Zero-range trimers of one atom each of ¹³³Cs, ⁸⁸Sr and ²³Na

One atom each of ¹³³Cs, ⁸⁸Sr and ²³Na are at rest in the continuum, with orbital angular momentum L = 0. Units are such that ħ²/2m = 23/133, 23/88 and 1. The ¹³³Cs–⁸⁸Sr, ¹³³Cs–²³Na and ⁸⁸Sr–²³Na pairs have zero-range s-wave forces, which act only while the third particle's wave number q is below Λ = 1. The scattering length is a₁ = −30, −100, −3000, ∞, 5000, 300 or 40 for the first, with a₂ = −300 and a₃ = −300. Enclose the trimers' energies E = −B.

Bounds and ranges are rounded outwards (lower ends down, upper ends up), with λ and each entry of Schur's maximum rounded up. Percentage excesses come from the printed bounds.

Counting levels. Below the dimer threshold, the number of levels under −B equals the number of eigenvalues above 1 of the Skorniakov–Ter-Martirosian kernel K(q, q′) on 0 < q < Λ (Birman–Schwinger). With k = ħ²/2m, a pair ij and its spectator l have kinetic energy κp² + νq², where κ = kᵢ + kⱼ and ν = kₗ + kᵢkⱼ/κ, and d(q) is the pair's inverse scattering amplitude. Passing a particle k from a pair κ to a pair κ′ contributes w/(π sin φ) times the Legendre function Q₀(z) = artanh(1/z), where sin φ = k/√(κκ′) and w counts the exchanges:
¹³³Cs–⁸⁸Sr has κ ≈ 0.4343 and ν ≈ 1.104, so d₁(q) = √(2.542q² + 2.303B) − 1/a₁;
¹³³Cs–²³Na has κ = 156/133 and ν ≈ 0.4088, so d₂(q) = √(0.3485q² + (133/156)B) − 1/a₂;
⁸⁸Sr–²³Na has κ = 111/88 and ν ≈ 0.3801, so d₃(q) = √(0.3014q² + (88/111)B) − 1/a₃;
w = 1 and sin φ ≈ 0.2423 give K₁₂ ≈ 1.314 Q₀[((156/133)q² + 0.4343q′² + B)/((46/133)qq′)]/√(d₁(q) d₂(q′));
w = 1 and sin φ ≈ 0.3531 give K₁₃ ≈ 0.9014 Q₀[((111/88)q² + 0.4343q′² + B)/((23/44)qq′)]/√(d₁(q) d₃(q′));
w = 1 and sin φ ≈ 0.8221 give K₂₃ ≈ 0.3872 Q₀[((111/88)q² + (156/133)q′² + B)/(2qq′)]/√(d₂(q) d₃(q′)).
K is symmetric, and its other blocks vanish. These decimals are rounded, and everything is calculated from the unrounded κ, ν and sin φ.

Scale invariance. At B = 1/a = 0 and without the cut-off, each block multiplies q^(is − 1/2) by 2w sinh(φs)/[s sin 2φ cosh(πs/2)], with q measured in units of √κ. At s = 0 these form the matrix [0, 1.0411, 1.0924; 1.0411, 0, 2.0621; 1.0924, 2.0621, 0], whose top eigenvalue is at most λ = 2.859. It falls to 1 at s₀ ∈ [1.17920, 1.17921], so when every a is infinite there is an Efimov tower, with energy ratios tending to exp(2π/s₀) ≈ 206.1. Since Q₀ is positive and falls as B grows, Schur's test rules out levels below −B if d(q) ≥ λq√(ν/κ) for all q < Λ. Take a₁ = 300, where the threshold is at B ≈ 4.826×10⁻⁶. The worst q is Λ, so B ≤ max of κ(λΛ√(ν/κ) + 1/a)² − νΛ², that is of 7.94, 2.92 and 2.72.

Sharper tests. A trace of K² or K⁴ below 1 also excludes levels. For two-sided bounds, K is interpolated at n Gauss points on each of about 7 panels (more at shallower depths). Analyticity bounds the error in the Hilbert–Schmidt norm by a δ ∝ 3⁻ⁿ, and no eigenvalue moves by more. For the lowest level:
test | B ≥ | B ≤ | its excess over the best lower bound | time
Schur's test | – | 7.94 | 18146% | <0.01 s
tr K² < 1 | – | 0.0897 | 106% | 0.2 s
tr K⁴ < 1 | – | 0.0536 | 23% | 0.2 s
n = 7, δ ≈ 0.086 | 0.020 | 0.064 | 47% | 0.3 s
n = 10, δ ≈ 0.0032 | 0.0429 | 0.0442 | 1.6% | 0.3 s
n = 14, δ ≈ 3.9×10⁻⁵ | 0.043509 | 0.043525 | 0.018% | 0.3 s
n = 19, δ ≈ 1.6×10⁻⁷ | 0.04351729 | 0.04351744 | 0.00034% | 0.4 s
At that level K's largest eigenvalues in size are about 1.000, −0.730, −0.274, 0.183 and −0.149; all but the 1 are slack in the traces. The leading eigenvector is 21% ¹³³Cs–⁸⁸Sr, 39% ¹³³Cs–²³Na and 40% ⁸⁸Sr–²³Na. As the depth below threshold shrinks, the three highest eigenvalues rise (uncertified; the trace runs over all, unrounded):
depth | first | second | third | tr K²
4 | 0.0351 | 0.00019 | 2.1×10⁻⁶ | 0.001986
0.4 | 0.3471 | 0.0211 | 0.00209 | 0.1945
0.04 | 1.025 | 0.1933 | 0.0445 | 1.755
0.004 | 1.587 | 0.5215 | 0.1756 | 4.548
0.0004 | 1.929 | 0.8635 | 0.3671 | 7.440
4×10⁻⁶ | 2.187 | 1.281 | 0.6951 | 11.25
4×10⁻⁸ | 2.219 | 1.363 | 0.7769 | 12.06

The spectrum, with n = 19 (14 for the last column) and up to five levels. Depths are measured from the threshold.
a₁ | threshold B | depths of the levels | any other is shallower than
−30 | 0 | [0.04179, 0.04180]; [6.125×10⁻⁵, 6.127×10⁻⁵] | 1×10⁻⁹
−100 | 0 | [0.04287, 0.04288]; [9.962×10⁻⁵, 9.963×10⁻⁵] | 1×10⁻⁹
−3000 | 0 | [0.04333, 0.04334]; [0.0001278, 0.0001279] | 1×10⁻⁹
∞ | 0 | [0.04335, 0.04336]; [0.0001289, 0.0001290] | 1×10⁻⁹
5000 | 1.737×10⁻⁸ | [0.04336, 0.04337]; [0.0001296, 0.0001297] | 1×10⁻⁹
300 | 4.826×10⁻⁶ | [0.04351, 0.04352]; [0.0001370, 0.0001371] | 1×10⁻⁹
40 | 0.0002714 | [0.04434, 0.04435]; [4.125×10⁻⁵, 4.126×10⁻⁵] | 3×10⁻⁸
At a₁ = −30, −100 and −3000 the trimer is Borromean, as no pair binds.